Bounds on the magnetization of the t–J model on the chain at n = 5/8

Spin-½ electrons move on an infinite one-dimensional lattice, and the operators c are projected so that no site is doubly occupied. The bonds are j–(j+1). Each site has two bonds.

  H = Σ_bonds [−t T_ij + J(S_i·S_j − (1/4) n_i n_j)],

with T_ij = Σ_σ (c†_iσ c_jσ + h.c.), n_i = n_i↑ + n_i↓ and S_i the spin at i. Here t = 1 and J = 0.4. There are n = 5/8 electrons per site. Let m be twice the total Sᶻ per site, and e(m) the lowest energy per site at that m. How large can m be in a ground state, with and without a field term −b m?

Bounds are rounded outwards (lower ones down, upper ones up), and the lines' intercepts down. Percentages come from the printed numbers, and the percentage of saturation is rounded up.

Lower bounds come from Anderson's argument. In a symmetry-averaged state equivalent terms have equal means, so one cell of H − μ Σ n_i − 2bSᶻ has the same mean as any cluster operator h with the same total coefficient for each type of term. That mean is at least the lowest level of h over all particle numbers. The coefficients are optimized on the sites 0 1 2 3 4, and then on 0 1 2 3 4 5 6 7 8, there with T_ij and S_i·S_j allowed on further pairs, in 6 s a point. Upper bounds are from matrix-product states of bond dimension up to 56. The gap between the two is given relative to the energy 0.6361 that the lowest trial state gains over uncorrelated sites, filled at random. These have energy −0.0391.

At m = 1/8, with sites numbered from 1 as listed, the coefficients on five sites, at μ = 0.558 and b = 0.052, round to
  h = −0.32(T_12 + T_45)/2 − 0.68(T_23 + T_34)/2 + 0.118(S_1·S_2 + S_4·S_5)/2 + 0.282(S_2·S_3 + S_3·S_4)/2 − 0.077(n_1 n_2 + n_4 n_5)/2 − 0.023(n_2 n_3 + n_3 n_4)/2 − 0.084(n_1 + n_5)/2 − 0.271(n_2 + n_4)/2 − 0.203 n_3 + 0.002(Sᶻ_1 + Sᶻ_5)/2 − 0.048(Sᶻ_2 + Sᶻ_4)/2 − 0.058 Sᶻ_3.
With 0, 1, 2, … electrons the lowest levels are about 0.00, −0.69, −0.97, −1.066, −1.065, −0.85. The proved minimum gives e ≥ −1.0657 + 0.558 × 0.625 + 0.052 × 0.125 ≥ −0.7105. A separate certificate, not shown, has less rounded coefficients, and its own minimum over all particle numbers gives −0.7103.

At m = 1/2, the coefficients on five sites, at μ = 0.67 and b = 0.19, round to
  h = −0.3(T_12 + T_45)/2 − 0.7(T_23 + T_34)/2 + 0.09(S_1·S_2 + S_4·S_5)/2 + 0.31(S_2·S_3 + S_3·S_4)/2 − 0.04(n_1 n_2 + n_4 n_5)/2 − 0.06(n_2 n_3 + n_3 n_4)/2 − 0.1(n_1 + n_5)/2 − 0.33(n_2 + n_4)/2 − 0.24 n_3 − 0.04(Sᶻ_1 + Sᶻ_5)/2 − 0.21(Sᶻ_2 + Sᶻ_4)/2 − 0.13 Sᶻ_3.
The levels are about 0.00, −0.77, −1.08, −1.165, −1.163, −0.99. The proved minimum gives e ≥ −1.1653 + 0.67 × 0.625 + 0.19 × 0.5 ≥ −0.6516. A separate certificate with less rounded coefficients gives −0.6502.

The table's other lower bounds, including all those on 9 sites, come from separate certificates that are not shown. Unless stated otherwise, what follows uses the better lower bound in each row. Full polarization is m = 5/8. Each certificate holds at every m, as a line of slope b below e(m).
m | lower bound, 5 sites | lower bound, 9 sites | upper bound | gap | the better bound's line
0 | −0.7136 | −0.6873 | −0.6752 | 1.9% | −0.6873
1/8 | −0.7103 | −0.6822 | −0.6703 | 1.9% | −0.6919 + 0.077m
1/4 | −0.6963 | −0.6686 | −0.6571 | 1.8% | −0.7034 + 0.139m
3/8 | −0.6737 | −0.6489 | −0.6378 | 1.7% | −0.7153 + 0.177m
1/2 | −0.6502 | −0.6248 | −0.6143 | 1.7% | −0.7273 + 0.205m
5/8 | −0.6229 | −0.5980 | −0.5881 | 1.6% | –
At full polarization any large enough b will do, so no line is listed.

Without a field, no line may lie above a trial energy at the ground state's m. Here the state with m = 0 reaches −0.6752, so m ≤ (−0.6752 + 0.7034)/0.139 ≤ 0.21. That is 34% of saturation at most. By convexity and spin reversal e(0) is the minimum, so full polarization costs at least −0.5980 + 0.6752 = 0.0772 and at most −0.5881 + 0.6873 = 0.0992 per site. To beat the state with m = 3/8, saturation needs b ≥ (−0.5980 + 0.6378)/0.25 ≥ 0.159.

In a field, m minimizes e − bm. A line a + sm and a trial value Φ of e − bm then require a + (s − b)m ≤ Φ.
  At b = 0.04 the state with m = 1/8 reaches −0.6753, so m ≤ (−0.6753 + 0.7034)/(0.139 − 0.04) ≤ 0.29.
  At b = 0.08 the state with m = 1/8 reaches −0.6803, so m ≤ (−0.6803 + 0.7153)/(0.177 − 0.08) ≤ 0.37.
  At b = 0.12 the state with m = 1/4 reaches −0.6871, so m ≤ (−0.6871 + 0.7273)/(0.205 − 0.12) ≤ 0.48.
  At b = 0.16 the state with m = 3/8 reaches −0.6978, so m ≥ (−0.6978 + 0.6919)/(0.077 − 0.16) ≥ 0.07.

Convexity also brackets the field that holds a given m between chords (lower limits under 0.01 are left out):
  m = 1/8: b ≤ (−0.6378 + 0.6822)/0.25 ≤ 0.18
  m = 1/4: b ≥ (−0.6686 + 0.6752)/0.25 ≥ 0.02 and b ≤ (−0.5881 + 0.6686)/0.375 ≤ 0.22
  m = 3/8: b ≥ (−0.6489 + 0.6703)/0.25 ≥ 0.08 and b ≤ (−0.5881 + 0.6489)/0.25 ≤ 0.25
  m = 1/2: b ≥ (−0.6248 + 0.6571)/0.25 ≥ 0.12 and b ≤ (−0.5881 + 0.6248)/0.125 ≤ 0.30